Lower bounds from spin-reflection positivity for a 12-site piece of the triangular lattice in the attractive Hubbard model

The sites, with one orbital each, lie on a triangular grid:

 1   2   3   4   5   6
   7   8   9  10  11  12

The 21 nearest-neighbour bonds are 1–2–3–4–5–6, 7–8–9–10–11–12, 1–7, 2–7, 2–8, 3–8, 3–9, 4–9, 4–10, 5–10, 5–11, 6–11 and 6–12. The Hamiltonian is H = −t Σ hᵢⱼ + U Σ nᵢ↑nᵢ↓, where hᵢⱼ = Σσ (c†ᵢσ cⱼσ + h.c.) hops along a bond. Here t = 1 and U = −8, so energies are in units of t.

E(N) is the lowest energy of this finite lattice model with N electrons. We certify E(6) and its even neighbours.

Bounds are rounded outwards (lower ones down, upper ones up), unless marked ≈. Differences and percentages come from the printed numbers, and errors marked < are rounded up.

Every multiplet of 6 electrons has a state with three of each spin. Its amplitudes form a 220×220 matrix W, indexed by the up and down occupations a and b. H acts as L(W) = TW + WT + D∘W, where T is the one-body operator for three spinless fermions, ∘ multiplies entries and D(a, b) = −8a·b. So D is minus a Gram matrix.

Replacing a Hermitian W by |W| can't raise that term and changes no other, so some lowest state has W₀ ⪰ 0 (Lieb). If W ≻ 0 and L(W) ⪰ eW, then E(6) tr(W₀W) = tr(W₀L(W)) ≥ e tr(W₀W). This matrix form of Barta's bound needs only 220×220 factorizations for 48,400 amplitudes. The one-electron levels are −3.736, −2.994, −1.917, −0.715, 0.152, 0.313, 0.674, 1, 1.480, 1.615, 2.052 and 2.077. W = 1 has L(W) = 2T − 24, so the lowest three give e ≈ 2×(−8.647) − 24 = −41.294. The best determinant found gives −27.61532 and a converged Lanczos vector −29.65450. Errors below are measured from the latter, as shares of the correlation energy between the two, 2.03918.

The matrix exp(−βT) is a number-projected BCS state, and multiplying its entries by exp(−gD), a Gutzwiller factor, keeps it positive. With tr W² = 1 and δ = 10⁻⁷ added to the diagonal, the largest e and the Rayleigh quotient bracket E(6) (a dash is below −100):

β | g = 0 | g = 0.05 | g = 0.1 | g = 0.2 | g = 0.3
0.1 | [−35.7, −26.9] | [−37.2, −26.1] | [−38.4, −25.4] | [−40, −24.6] | [−41, −24.3]
0.2 | [−32.0, −28.4] | [−34.1, −27.6] | [−35.9, −26.7] | [−38.5, −25.3] | [−40, −24.6]
0.3 | [−40, −28.82] | [−31.7, −28.6] | [−33.8, −27.7] | [−37.2, −26.0] | [−39.3, −24.9]
0.5 | [−95, −27.6] | [−36.4, −29.09] | [−31.1, −29.01] | [−35.1, −27.1] | [−38.0, −25.5]
1 | [–, −24.7] | [−57, −27.7] | [−35.4, −29.29] | [−33.2, −28.4] | [−36.4, −26.4]
2 | [–, −23.6] | [−69, −26.7] | [−47, −28.70] | [−38.8, −28.6] | [−37.9, −26.6]

The best lower bound here, at β = 0.5 and g = 0.1, errs by 71%, and the best upper bound, at β = 1 and g = 0.1, by 18%. Lanczos vectors grown from W = 1 needn't be positive, so δ is tuned for their lower bounds.

steps | least eigenvalue of W | δ | E(6) ≥ | error | E(6) ≤ | error
4 | −5×10⁻⁴ | 0.03 | −31.56 | 93% | −28.945 | 35%
8 | −0.01 | 0.1 | −33.24 | 176% | −29.562 | 4.5%
12 | −0.003 | 0.03 | −33.19 | 173% | −29.641 | 0.66%
16 | −6×10⁻⁴ | 0.001 | −30.78 | 55% | −29.65353 | 0.048%
24 | 2×10⁻⁵ | 10⁻⁴ | −29.82 | 8.1% | −29.65449 | 0.00049%
32 | 3×10⁻⁵ | 10⁻⁵ | −29.678 | 1.2% | −29.65450 | <0.0005%

After 86 Lanczos steps, W's eigenvalues begin 0.606, 0.280, 0.258, 0.254 and 0.215. With δ = 10⁻⁹ it proves −29.65451 ≤ E(6) ≤ −29.65450, in 0.3 s. Other sectors go the same way.

N | size of W | free electrons | E(N) ≥ | E(N) ≤ | E(N) − E(N − 2)
2 | 12 | −7.472 | −10.4433 | −10.4432 | –
4 | 66 | −13.460 | −20.4332 | −20.4330 | [−9.9900, −9.9897]
6 | 220 | −17.294 | −29.6546 | −29.6545 | [−9.2216, −9.2213]
8 | 495 | −18.724 | −38.0875 | −38.0874 | [−8.4330, −8.4328]
10 | 792 | −18.420 | −46.0485 | −46.0483 | [−7.9611, −7.9608]

So at N = 6 the next pair costs 0.7883 to 0.7888 more than the last, against 2.404 for free electrons.